A lower bound worked in full for vinylketene (C₄H₄O), (4e, 4o)

The model geometry is planar Cs, with these bond lengths in Å: C1–O 1.16; C1–C2 1.30; C2–C3 1.45; C3–C4 1.33; C2–H1 1.08; C3–H2 1.08; C4–H3 1.08; C4–H4 1.08. Angles: O–C1–C2 180°, C1–C2–C3 124°, C4–C3–C2 124°, H1–C2–C3 118°, H2–C3–C2 116°, H3–C4–C3 121°, H4–C4–C3 122°. Dihedrals: C1–C2–C3–C4 180°, H3–C4–C3–C2 180°. H is the Coulomb Hamiltonian of 4 electrons in the 4 natural orbitals of a ¹A′ CASSCF/def2-SVP solution, with 16 inner orbitals (14 a′, 2 a″) kept full.

Orbitals (Cs labels; main atomic weights):
1 (a′): σ(C2–C3); C2 2p 39%, C3 2p 34%
2 (a″): π(C3–C4); C4 2p 51%, C3 2p 46%
3 (a″): π*(C3–C4); C3 2p 48%, C4 2p 48%
4 (a′): σ*(C2–C3); C3 2p 30%, C2 2p 26%, C3 2s 19%

With E_pq = Σ_σ a†_pσ a_qσ, and leaving out the constant energy of the nuclei and inner orbitals, H = Σ h_pq E_pq + ½ Σ (pq|rs)(E_pq E_rs − δ_qr E_ps). The integrals below, rounded to whole millihartrees (mEh), define this finite model, whose lower bounds say nothing about the continuum. Those not related to them by permutation symmetry are zero.
h₁₁ = −2145, h₂₂ = −1529, h₃₃ = −1284, h₄₄ = −1132, h₁₄ = 158, h₂₃ = −189
(11|11) = 699, (22|22) = 449, (33|33) = 478, (44|44) = 735, (11|22) = 356, (11|33) = 387, (11|44) = 689, (22|33) = 451, (22|44) = 375, (33|44) = 414
(12|12) = 13, (13|13) = 19, (14|14) = 164, (23|23) = 134, (24|24) = 12, (34|34) = 21
(11|14) = −21, (11|23) = 107, (12|13) = 15, (12|24) = −11, (12|34) = −15, (13|24) = −14, (13|34) = −19, (14|22) = −75, (14|23) = −39, (14|33) = −89, (14|44) = −45, (22|23) = −7, (23|33) = 4, (23|44) = 122, (24|34) = 15

Enclose its lowest singlet energy E by a trial state and a certificate short enough to check.

Energy bounds are rounded outwards (lower ones down, upper ones up), and floors on eigenvalues and the certificate's constant are rounded down. Gaps come from the printed energies.

The determinant Φ with occupations |2200⟩ has E₀ = 2h₁₁ + 2h₂₂ + (11|11) + (22|22) + 4(11|22) − 2(12|12) = −4802. These orthogonal functions have its spin:
E₃₂²Φ/2, with coupling to Φ (23|23) = 134, lies −2h₂₂ + 2h₃₃ − (22|22) + (33|33) − 4(11|22) + 4(11|33) + 2(12|12) − 2(13|13) = 631 above it
E₄₁²Φ/2, with coupling to Φ (14|14) = 164, lies −2h₁₁ + 2h₄₄ − (11|11) + (44|44) − 4(11|22) + 4(22|44) + 2(12|12) − 2(24|24) = 2140 above it
E₃₂E₄₁Φ, with squared norm 4 and coupling to Φ −2(13|24) + 4(14|23) = −128
E₃₁²E₄₂²Φ/4, with coupling to Φ 0
On Φ and these, H − E₀ has the lower triangle [0; 134, 631; 164, 0, 2140; −128, −126, −126, 6598; 0, 164, 134, −128, 2797]. The coefficients 1, −0.2, −0.08, 0.01, 0.02 give E ≤ −4802 − 42.7718/1.0472 ≤ −4842.84. Full CI, which is numerically exact, gives E ≤ −4844.066, so the correlation energy E₀ − E is 42.066 mEh.

On 4 electrons, H is a sum over pairs of K = (h + h′)/3 + v, where h and h′ act on the pair's two electrons and v is their repulsion. A singlet has on average 3 singlet and 3 triplet pairs. Each costs at least K's lowest eigenvalue for its spin (the D condition). The normalized pair 11 has 2×(−2145)/3 + 699 = −731.0, and 12 has (−2145 − 1529)/3 + 356 ± 13. Here are K's blocks, as rounded lower triangles, each with a floor on its eigenvalues that was proved by exact elimination.
Singlet 11, 14, 22, 23, 33, 44: [−731.0; 44.8, −239.3; 13.0, −15.6, −570.3; 21.2, −29.0, −99.0, −352.7; 19.0, −26.9, 134.0, −83.4, −378.0; 164.0, 10.8, 12.0, 21.2, 21.0, −19.7] ≥ −772.8
Singlet 12, 13, 24, 34: [−855.7; 59.0, −737.0; −33.3, −54.0, −500.0; −53.0, −55.3, 74.0, −370.3] ≥ −881.9
Triplet 12, 13, 24, 34: [−881.7; 29.0, −775.0; 11.3, 24.0, −524.0; 25.0, 17.3, 44.0, −412.3] ≥ −890.0
Triplet 14, 23: [−567.3; −1.0, −620.7] ≥ −620.8
So E ≥ −3×881.9 − 3×890.0 = −5315.7, a gap of 1121% of the correlation energy.

Holes give the Q condition. The full shell has the Fock elements F₁₁ = −2145 + 699 + 2×356 − 13 + 2×387 − 19 + 2×689 − 164 = 1222, F₂₂ = −1529 + 449 + 2×356 − 13 + 2×451 − 134 + 2×375 − 12 = 1125, F₃₃ = −1284 + 478 + 2×387 − 19 + 2×451 − 134 + 2×414 − 21 = 1524, F₄₄ = −1132 + 735 + 2×689 − 164 + 2×375 − 12 + 2×414 − 21 = 2362, F₁₄ = −206 and F₂₃ = 236, and the energy tr(h + F) = 143. Its 4 holes have −F for h and the same repulsion, and form 3 singlet and 3 triplet pairs.
Singlet 11, 14, 22, 23, 33, 44: [−115.7; 67.4, −341.7; 13.0, −15.6, −301.0; 21.2, −29.0, −121.2, −298.0; 19.0, −26.9, 134.0, −105.6, −538.0; 164.0, 33.5, 12.0, 21.2, 21.0, −839.7] ≥ −877.8
Singlet 12, 13, 24, 34: [−413.3; 43.3, −509.3; −17.3, −54.0, −775.3; −53.0, −39.3, 58.3, −860.3] ≥ −893.6
Triplet 12, 13, 24, 34: [−439.3; 13.3, −547.3; −4.7, 24.0, −799.3; 25.0, 1.3, 28.3, −902.3] ≥ −911.1
Triplet 14, 23: [−669.7; −1.0, −566.0] ≥ −669.8
So E ≥ 143 − 3×893.6 − 3×911.1 = −5271.1, a gap of 1015%.

Subtracting squares first does better. Let γ_pq = ⟨E_pq⟩ and Γ_pq,rs = Σ_στ ⟨a†_pσ a†_qτ a_sτ a_rσ⟩ = Γ_qp,sr = Γ_rs,pq in a real state, so that ⟨H⟩ = Σ h_pq γ_pq + ½ Σ (pr|qs) Γ_pq,rs. ‖B‖² is ⟨B†B⟩ summed over any spin components, P†_pq = a†_p↑a†_q↓ + a†_q↑a†_p↓ (one term if p = q), and σ_pq = a†_p σ a_q with Pauli's matrices.
s₁ = ‖P†₂₂ − 0.3P†₂₃ + 0.2P†₃₃‖² = 1.22 − 1.09γ₂₂ − 0.13γ₃₃ + 0.72γ₂₃ + 0.5Γ₂₂,₂₂ + 0.09Γ₂₃,₂₃ + 0.09Γ₂₃,₃₂ + 0.02Γ₃₃,₃₃ − 0.6Γ₂₂,₂₃ + 0.2Γ₂₂,₃₃ − 0.12Γ₂₃,₃₃
s₂ = ‖P†₁₄ + 0.37P†₁₁‖² = 2.1369 − 1.1369γ₁₁ − γ₄₄ − 0.74γ₁₄ + 0.06845Γ₁₁,₁₁ + Γ₁₄,₁₄ + Γ₁₄,₄₁ + 0.74Γ₁₁,₁₄
s₃ = ‖P†₁₁ + 0.08P†₄₄ + 0.06P†₂₂ + 0.06P†₃₃‖² = 1.0136 − γ₁₁ − 0.0036γ₂₂ − 0.0036γ₃₃ − 0.0064γ₄₄ + 0.5Γ₁₁,₁₁ + 0.0018Γ₂₂,₂₂ + 0.0018Γ₃₃,₃₃ + 0.0032Γ₄₄,₄₄ + 0.06Γ₁₁,₂₂ + 0.06Γ₁₁,₃₃ + 0.08Γ₁₁,₄₄ + 0.0036Γ₂₂,₃₃ + 0.0048Γ₂₂,₄₄ + 0.0048Γ₃₃,₄₄
s₄ = ‖E₁₂ + 0.92E₁₃ − 0.4E₄₃‖² = γ₂₂ + 1.0064γ₃₃ + 1.84γ₂₃ + Γ₁₂,₂₁ + 0.8464Γ₁₃,₃₁ + 0.16Γ₃₄,₄₃ + 1.84Γ₁₂,₃₁ − 0.8Γ₁₃,₂₄ − 0.736Γ₁₃,₃₄
s₅ = ‖E₁₄ − 0.14E₂₃ + 0.09E₄₁ − 0.09E₃₂‖² = 0.0081γ₁₁ + 0.0081γ₂₂ + 0.0196γ₃₃ + γ₄₄ + 1.0081Γ₁₄,₄₁ + 0.0277Γ₂₃,₃₂ + 0.18Γ₁₁,₄₄ − 0.2052Γ₁₂,₄₃ − 0.2962Γ₁₃,₄₂ + 0.0252Γ₂₂,₃₃
s₆ = ‖σ₁₄ − 0.08σ₄₁ − 0.05σ₂₃ + 0.03σ₃₂‖² = 0.0192γ₁₁ + 0.0027γ₂₂ + 0.0075γ₃₃ + 3γ₄₄ − 2.0128Γ₁₄,₁₄ − 1.0064Γ₁₄,₄₁ − 0.0068Γ₂₃,₂₃ − 0.0034Γ₂₃,₃₂ + 0.48Γ₁₁,₄₄ − 0.136Γ₁₂,₃₄ − 0.068Γ₁₂,₄₃ + 0.2096Γ₁₃,₂₄ + 0.1048Γ₁₃,₄₂ + 0.009Γ₂₂,₃₃
s₇ = ‖E₁₃ − 0.77E₁₂ + 0.39E₄₃‖² = 0.5929γ₂₂ + 1.1521γ₃₃ − 1.54γ₂₃ + 0.5929Γ₁₂,₂₁ + Γ₁₃,₃₁ + 0.1521Γ₃₄,₄₃ − 1.54Γ₁₂,₃₁ − 0.6006Γ₁₃,₂₄ + 0.78Γ₁₃,₃₄
s₈ = ‖E₂₄ − 0.31E₂₁‖² = 0.0961γ₁₁ + γ₄₄ − 0.62γ₁₄ + 0.0961Γ₁₂,₂₁ + Γ₂₄,₄₂ − 0.62Γ₁₂,₂₄

In ⟨H⟩ − 316.8s₁ − 143.7s₂ − 175s₃ − 39.4s₄ − 290s₅ − 139s₆ − 29s₇ − 31.2s₈, these coefficients change:
constant: −1.22×316.8 − 2.1369×143.7 − 1.0136×175 ≥ −870.95
γ₁₁: −2145 + 1.1369×143.7 + 175 − 0.0081×290 − 0.0192×139 − 0.0961×31.2 ≈ −1814.64
γ₂₂: −1529 + 1.09×316.8 + 0.0036×175 − 39.4 − 0.0081×290 − 0.0027×139 − 0.5929×29 ≈ −1242.38
γ₃₃: −1284 + 0.13×316.8 + 0.0036×175 − 1.0064×39.4 − 0.0196×290 − 0.0075×139 − 1.1521×29 ≈ −1321.98
γ₄₄: −1132 + 143.7 + 0.0064×175 − 290 − 3×139 − 31.2 = −1725.38
γ₁₄: 316 + 0.74×143.7 + 0.62×31.2 ≈ 441.68
γ₂₃: −378 − 0.72×316.8 − 1.84×39.4 + 1.54×29 ≈ −633.93
Γ₁₁,₁₁: 349.5 − 0.06845×143.7 − 0.5×175 ≈ 252.16
Γ₁₂,₂₁: 13 − 39.4 − 0.5929×29 − 0.0961×31.2 ≈ −46.59
Γ₁₃,₃₁: 19 − 0.8464×39.4 − 29 ≈ −43.35
Γ₁₄,₁₄: 689 − 143.7 + 2.0128×139 ≈ 825.08
Γ₁₄,₄₁: 164 − 143.7 − 1.0081×290 + 1.0064×139 ≈ −132.16
Γ₂₂,₂₂: 224.5 − 0.5×316.8 − 0.0018×175 ≈ 65.79
Γ₂₃,₂₃: 451 − 0.09×316.8 + 0.0068×139 ≈ 423.43
Γ₂₃,₃₂: 134 − 0.09×316.8 − 0.0277×290 + 0.0034×139 ≈ 97.93
Γ₂₄,₄₂: 12 − 31.2 = −19.2
Γ₃₃,₃₃: 239 − 0.02×316.8 − 0.0018×175 ≈ 232.35
Γ₃₄,₄₃: 21 − 0.16×39.4 − 0.1521×29 ≈ 10.29
Γ₄₄,₄₄: 367.5 − 0.0032×175 = 366.94
Γ₁₁,₁₄: −42 − 0.74×143.7 ≈ −148.34
Γ₁₁,₂₂: 13 − 0.06×175 = 2.5
Γ₁₁,₃₃: 19 − 0.06×175 = 8.5
Γ₁₁,₄₄: 164 − 0.08×175 − 0.18×290 − 0.48×139 = 31.08
Γ₁₂,₂₄: −22 + 0.62×31.2 ≈ −2.66
Γ₁₂,₃₁: 30 − 1.84×39.4 + 1.54×29 ≈ 2.16
Γ₁₂,₃₄: −28 + 0.136×139 ≈ −9.1
Γ₁₂,₄₃: −78 + 0.2052×290 + 0.068×139 = −9.04
Γ₁₃,₂₄: −30 + 0.8×39.4 − 0.2096×139 + 0.6006×29 ≈ −10.2
Γ₁₃,₃₄: −38 + 0.736×39.4 − 0.78×29 ≈ −31.62
Γ₁₃,₄₂: −78 + 0.2962×290 − 0.1048×139 ≈ −6.67
Γ₂₂,₂₃: −14 + 0.6×316.8 = 176.08
Γ₂₂,₃₃: 134 − 0.2×316.8 − 0.0036×175 − 0.0252×290 − 0.009×139 ≈ 61.45
Γ₂₂,₄₄: 12 − 0.0048×175 = 11.16
Γ₂₃,₃₃: 8 + 0.12×316.8 ≈ 46.02
Γ₃₃,₄₄: 21 − 0.0048×175 = 20.16
Sharing each, unrounded, among its equal moments gives new integrals, and a new K.
Singlet 11, 14, 22, 23, 33, 44: [−705.43; −0.79, −487.09; 2.50, −15.56, −696.68; 21.21, −29.00, −24.91, −333.42; 8.50, −26.87, 61.45, −116.88, −416.62; 31.08, 40.47, 11.16, 21.21, 20.16, −416.37] ≥ −710.31
Singlet 12, 13, 24, 34: [−709.60; 2.43, −701.89; −2.71, −8.43, −633.45; −9.07, −31.20, 31.34, −591.50] ≥ −710.31
Triplet 12, 13, 24, 34: [−616.41; 0.26, −615.19; 0.06, −1.76, −595.05; −0.03, −0.42, 1.34, −612.07] ≥ −616.48
Triplet 14, 23: [−222.77; −1.00, −529.28] ≥ −529.29
So E ≥ −870.95 − 3×710.31 − 3×616.48 = −4851.32, a gap of 17%, and with the short trial state −4851.32 ≤ E ≤ −4842.84.

What each square buys, with the weights optimized afresh each time:
square | E ≥ with those up to it | E ≥ with all but it
s₁ | −5008.8 | −5015.9
s₂ | −4952.3 | −4945.8
s₃ | −4905.0 | −4924.0
s₄ | −4889.4 | −4886.2
s₅ | −4877.8 | −4878.6
s₆ | −4863.8 | −4868.8
s₇ | −4856.7 | −4861.4
s₈ | −4851.2 | −4856.7

A semidefinite program over all squares of aa, a†a† and a†a (DQG) certifies −4845.399 (a gap of 3.2%, in 0.02 s). Adding T1 and T2′, the sums of two squares of cubic operators whose three-electron terms cancel, gives −4844.069 (a gap of 0.0071%, in 0.07 s).